A band-filling lower bound for the attractive Hubbard model on the dimerized zigzag ladder at n = 3/2

Spin-½ electrons move on an infinite one-dimensional lattice with sites A and B in each cell. Each cell's bonds, with the far end's cell offset in brackets, are of three types:
  α (strong): A–B, with t = 1
  β (weak): B–A(1), with t = 0.7
  γ (second neighbours): A–A(1), B–B(1), with t = 0.25
Each site has four bonds.

  H = −Σ_bonds t T_ij + Σ_sites U d_i,

with T_ij = Σ_σ (c†_iσ c_jσ + h.c.), n_i = n_i↑ + n_i↓ and d_i = n_i↑ n_i↓. Here U = −1. There are n = 3/2 electrons per site, or 3 per cell, and e is the ground-state energy per site. How well does Pauli's principle for the Hubbard operators bound e?

Bounds are rounded outwards (lower ones down, upper ones up). Gaps and percentages come from the printed numbers.

All sites are equivalent, so a ground state averaged over lattice symmetries and spin rotations has ⟨n_iσ⟩ = 3/4. Split c_σ into ξ_σ = c_σ(1 − n_−σ) and η_σ = c_σ n_−σ. Their mean anticommutators are 1/4 and 3/4, with no cross term. On a site Σ_σ η†η = 2d and ξ†η = 0, so for any μ and λ, H − μN is a quadratic form in (ξ, η). Each level ε of the hopping matrix gives it the block [[ε − μ, ε − λ], [ε − λ, ε − μ − 0.5]]. Since 0 ≤ A†A ≤ {A, A†} for any sum A of these operators, the matching block of occupations lies between 0 and diag(1/4, 3/4). Its least energy f is the sum of the negative eigenvalues of that diagonal matrix times the form's block. They solve E² − τE + D = 0, with τ the product's trace and D its determinant. With both spins,
  e ≥ 1.5μ + 2 avg f(ε),
where avg is the mean over the levels.

At wave number k the levels solve ε² + (cos k)ε − 1.365 − 1.4 cos k + 0.125 cos 2k = 0. Let w sum the products of t over the walks of j steps from A to each site. By j:
    1: 1 on B; 0.7 on B(−1); 0.25 on A(−1), A(1). Σw² = 1.615.
    2: 1.615 on A; 0.7 on A(−1), A(1); 0.5 on B(−1), B(1); 0.35 on B(−2), B; 0.0625 on A(−2), A(2). Σw² ≈ 4.3410.
The moment M_j = avg ε^j is (−1)^j w at the start, and M_2j = Σw². These and longer walks give M_1 = 0, M_2 = 1.615, M_3 = −1.05, M_4 ≈ 4.3410, M_5 = −5.87125, M_6 ≈ 15.136, M_7 ≈ −27.051 and M_8 ≈ 60.526. Numbers marked ≈ are rounded from exact fractions, which the later steps use.

A site's |t| add up to 2.2, so x = ε/2.2 lies in [−1, 1], and any polynomial p(x) ≤ f there gives a bound. It suffices that p ≤ 0, p ≤ τ and p² − τp + D ≥ 0, which exact root isolation confirms. The mean of x^j is M_j/2.2^j, shown rounded where it is long.
  μ = 0.5, λ = 0.7: τ = ε − 0.875, D = −0.01875ε + 0.001875, p = −0.762x² + 1.692x − 0.96, and 0.75 + 2(−0.96 − 0.762 × 323/968) gives e ≥ −1.6786.
  μ = 0.7, λ = 0.9: τ = ε − 1.075, D = −0.01875ε + 0.005625, p = −0.73x⁴ − 0.99x³ − 0.163x² + 2.315x − 1.087, and 1.05 + 2(−1.087 − 0.163 × 323/968 − 0.99 × (−0.098610) − 0.73 × 0.18531) gives e ≥ −1.3081.
  μ = 0.8, λ = 1: τ = ε − 1.175, D = −0.01875ε + 0.0075, p = −0.911x⁶ − 1.789x⁵ − 0.827x⁴ + 0.189x³ + 0.122x² + 2.18x − 1.185, and 1.2 + 2(−1.185 + 0.122 × 323/968 + 0.189 × (−0.098610) − 0.827 × 0.18531 − 1.789 × (−0.11392) − 0.911 × 0.13350) gives e ≥ −1.2680.
For the last, with each entry rounded from its exact value:
ε | τ | D | roots | f | p
−2.2 | −3.375 | 0.049 | −3.360, −0.015 | −3.375 | −3.381
−1.65 | −2.825 | 0.038 | −2.811, −0.014 | −2.825 | −2.830
−1.1 | −2.275 | 0.028 | −2.263, −0.012 | −2.275 | −2.278
−0.55 | −1.725 | 0.018 | −1.715, −0.010 | −1.725 | −1.727
0 | −1.175 | 0.008 | −1.169, −0.006 | −1.175 | −1.185
0.55 | −0.625 | −0.003 | −0.629, 0.004 | −0.629 | −0.635
1.1 | −0.075 | −0.013 | −0.158, 0.083 | −0.158 | −0.163
1.65 | 0.475 | −0.023 | −0.045, 0.520 | −0.045 | −0.250
2.2 | 1.025 | −0.034 | −0.032, 1.057 | −0.032 | −2.221

Upper bounds come from trial states. Uncorrelated sites, filled at random so as to minimize just the on-site terms, have energy −0.75. A BCS state (on-site pair amplitudes up to 0.26) gives e ≤ −1.2120. Matrix-product states of bond dimension 16, 40 and 100 give e ≤ −1.2183, −1.2190 and −1.2191. A gap is the distance from a lower bound to −1.2191, relative to the energy −0.75 + 1.2191 = 0.4691 gained over the uncorrelated sites.

Higher degrees use longer walks:
highest degree allowed | μ | λ | lower bound | gap | seconds
2 | 0.5 | 0.7 | −1.6786 | 98% | 0.3
4 | 0.7 | 0.9 | −1.3081 | 19% | 0.2
6 | 0.8 | 1 | −1.2680 | 10% | 0.2
8 | 0.78 | 1.02 | −1.2566 | 8.0% | 0.2
12 | 0.79 | 1.02 | −1.2565 | 8.0% | 0.3
16 | 0.78 | 1.02 | −1.2559 | 7.8% | 0.5
24 | 0.78 | 1.02 | −1.2558 | 7.8% | 0.7

Bounding the two parts of H separately gives −0.6118 for the free band (at degree 24) and −0.75 for the on-site term, or −1.3618 together, a gap of 30%. The table's last row closes 74% of that. With λ = μ, so that no multiple of ξ†η = 0 is added to H − μ Σ c†c, degree 24 gives −1.3040 in place of −1.2558.

Anderson's bound instead spreads one cell of H − μN over equivalent terms of an operator h on the sites A0 B0 A1 B1 A2 B2, numbered from 1, and takes its lowest level over all particle numbers. Sites are named by position, so B1 is site B of cell 1. The best weights, at μ = 0.45, round to
  h = −0.39(T_12 + T_56)/2 − 0.61 T_34 − 0.7(T_23 + T_45)/2 − 0.19(T_13 + T_46)/2 − 0.31(T_24 + T_35)/2 + 0.07(d_1 + d_6)/2 − 1.01(d_2 + d_5)/2 − 1.06(d_3 + d_4)/2 − 0.26(n_1 + n_6)/2 − 0.03(n_2 + n_5)/2 − 0.61(n_3 + n_4)/2.
With 0, 1, 2, … electrons the lowest levels are about 0.00, −1.17, −2.54, −2.92, −3.38, −3.58, −3.795, −3.801, −3.808, −3.797, −3.809, −3.790, −3.800. The proved minimum gives e ≥ [−3.8095 + 0.45 × 3]/2 ≥ −1.2298. A separate certificate, not shown, has less rounded coefficients, and its own minimum over all particle numbers gives −1.2293.
Below, n varies, and new upper bounds are from mean-field states.
n | separate parts | degree 24 | cluster | upper bound
1 | −1.6269 | −1.4154 | −1.4309 | −1.3768
5/4 | −1.5260 | −1.3618 | −1.3375 | −1.3047
3/2 | −1.3618 | −1.2558 | −1.2293 | −1.2191
7/4 | −1.1845 | −1.1320 | −1.1159 | −1.1091
The cluster beats the degree-24 bound at n = 5/4, 3/2 and 7/4.

Result: −1.2293 ≤ e ≤ −1.2191, a gap of 2.2%. The lower bound comes from the separate certificate for the cluster. The best mean-field energy found, −1.2120, is too high by 0.0071 to 0.0173.